Bottom of the lowest band, from local energies, in an orthorhombic lattice with space group Pccm

A particle in the infinite continuum has H = −∇² + V, where

V = −0.2 C₁ − 0.2 C₂ + 0.2 C₃
C₁ = cos y
C₂ = cos x
C₃ = sin x sin y cos z

The coordinates are the phases bᵢ·r of the cell's reciprocal basis, so ∇² = ∂x² + 0.75∂y² + 1.25∂z², with energies in units of ħ²b₁²/2m. Reciprocal vectors G = (h, j, l) have integer entries, and |G|² = h² + 0.75j² + 1.25l². Bound the least energy E₀, which is measured from V's mean.

Bounds are rounded outwards (lower ones down, upper ones up). Percentages come from the printed numbers.

Term by term V ≥ −(0.2×1 + 0.2×1 + 0.2×1) = −0.6, and subdividing the cell proves V ≥ v = −0.401. To improve on E₀ ≥ −0.401, write H = (∇ + ∇S)†·(∇ + ∇S) + ε, with S real and periodic. Here ε = V + ∇²S − |∇S|² is the local energy of exp(−S). The first term is nonnegative and annihilates exp(−S), so min ε ≤ E₀ ≤ max ε (Barta).

Build S from C₁, C₂ and C₃. Each symmetrized wave C below has −∇²C = tC, so its coefficient in ∇Cᵢ·∇Cⱼ is that in CᵢCⱼ times (tᵢ + tⱼ − t)/2.

wave | t | size at most
C₁ | 0.75 | 1
C₂ | 1 | 1
C₃ | 3 | 1
C₄ = cos x cos y | 1.75 | 1
C₅ = cos 2y | 3 | 1
C₆ = cos 2x | 4 | 1
C₇ = cos 2z | 5 | 1
C₈ = sin x sin 2y cos z | 5.25 | 1
C₉ = sin 2x sin y cos z | 6 | 1
C₁₀ = cos 2x cos 2y | 7 | 1
C₁₁ = cos 2y cos 2z | 8 | 1
C₁₂ = cos 2x cos 2z | 9 | 1
C₁₃ = cos 2x cos 2y cos 2z | 12 | 1

C₁² = 1/2 + (1/2) C₅, so |∇C₁|² = 3/8 − (3/8) C₅
C₁C₂ = C₄, so ∇C₁·∇C₂ = 0
C₁C₃ = (1/2) C₈, so ∇C₁·∇C₃ = −(3/8) C₈
C₂² = 1/2 + (1/2) C₆, so |∇C₂|² = 1/2 − (1/2) C₆
C₂C₃ = (1/2) C₉, so ∇C₂·∇C₃ = −(1/2) C₉
C₃² = 1/8 − (1/8) C₅ − (1/8) C₆ + (1/8) C₇ + (1/8) C₁₀ − (1/8) C₁₁ − (1/8) C₁₂ + (1/8) C₁₃, so |∇C₃|² = 3/8 − (3/16) C₅ − (1/8) C₆ + (1/16) C₇ − (1/16) C₁₀ + (1/8) C₁₁ + (3/16) C₁₂ − (3/8) C₁₃

For S = s₁C₁ + s₂C₂ + s₃C₃, ε has mean −0.375 s₁² − 0.5 s₂² − 0.375 s₃², and its terms include C₁ times −0.2 − 0.75 s₁, C₂ times −0.2 − s₂ and C₃ times 0.2 − 3 s₃.

The coefficients −4/15, −0.2 and 1/15 would make ∇²S cancel V. Tuned for a term-by-term estimate, S = −0.26 C₁ − 0.2 C₂ + 0.067 C₃ gives
ε = −0.047033375 − 0.005 C₁ − 0.001 C₃ + 0.0261916875 C₅ + 0.020561125 C₆ − 0.0002805625 C₇ − 0.013065 C₈ − 0.0134 C₉ + 0.0002805625 C₁₀ − 0.000561125 C₁₁ − 0.0008416875 C₁₂ + 0.001683375 C₁₃.
The waves add up to at most 0.08287 in size, so E₀ ≥ −0.1300.

Tuned for the true minimum, S = −0.23 C₁ − 0.18 C₂ + 0.062 C₃ gives
ε = −0.037479 − 0.0275 C₁ − 0.02 C₂ + 0.014 C₃ + 0.02055825 C₅ + 0.0166805 C₆ − 0.00024025 C₇ − 0.010695 C₈ − 0.01116 C₉ + 0.00024025 C₁₀ − 0.0004805 C₁₁ − 0.00072075 C₁₂ + 0.0014415 C₁₃.
At (π/2, π/2, π), ε ≈ −0.0861, and subdivision proves −0.0864 ≤ ε ≤ 0.048 everywhere.

Since min ε is concave in S, it can be maximized numerically, and then proved by subdivision. The listed waves join S in order of their terms' sizes in the last ε above. The shortfall is measured from the upper end of −0.0471247 ≤ E₀ ≤ −0.0471246, which Ritz's method and a Schur complement give in 620 fully symmetric functions (the ground state is positive, so it has that symmetry).

waves in S | rounded coefficients of C₁, C₂, C₃ | E₀ ≥ | relative shortfall | time
C₁, C₂ and C₃ | −0.22, −0.18, 0.062 | −0.0854 | 81% | 81 ms
+ C₅, C₆ | −0.25, −0.19, 0.065 | −0.0651 | 38% | 0.1 s
+ C₈, C₉, C₁₃ | −0.26, −0.20, 0.066 | −0.0529 | 12% | 0.3 s
+ C₄, C₇, C₁₀, C₁₁, C₁₂ | −0.26, −0.20, 0.066 | −0.0519 | 10% | 0.6 s
+ 13 more from the previous row's ε | −0.26, −0.20, 0.067 | −0.04745 | 0.69% | 0.96 s

Second-order perturbation theory gives −0.2²×(1/2)/0.75 − 0.2²×(1/2)/1 − 0.2²×(1/8)/3 ≈ −0.04833, which is provably too low, by about 2.6% of |E₀|.

Scale V by λ, and compare the first row's bound and relative shortfall with those of the Schur complement on the 6 functions of least t, which lowers λV among the rest to a floor proved afresh for each λ. Barta's bounds use the unrounded coefficients.

λ | E₀ at most | floor of λV | rounded coefficients in S | Barta | Schur
0.25 | −0.0030158534 | −0.101 | −0.065, −0.050, 0.017 | −0.00621 (106%) | −0.0030158608 (0.00025%)
1 | −0.0471246 | −0.401 | −0.22, −0.18, 0.062 | −0.0854 (81%) | −0.0471317 (0.015%)
4 | −0.5920 | −1.61 | −0.57, −0.48, 0.19 | −0.759 (28%) | −0.5968 (0.81%)
16 | −4.22 | −6.41 | −1.2, −1.1, 0.51 | −4.51 (6.9%) | −4.93 (17%)

Barta's bound is the higher only at λ = 16.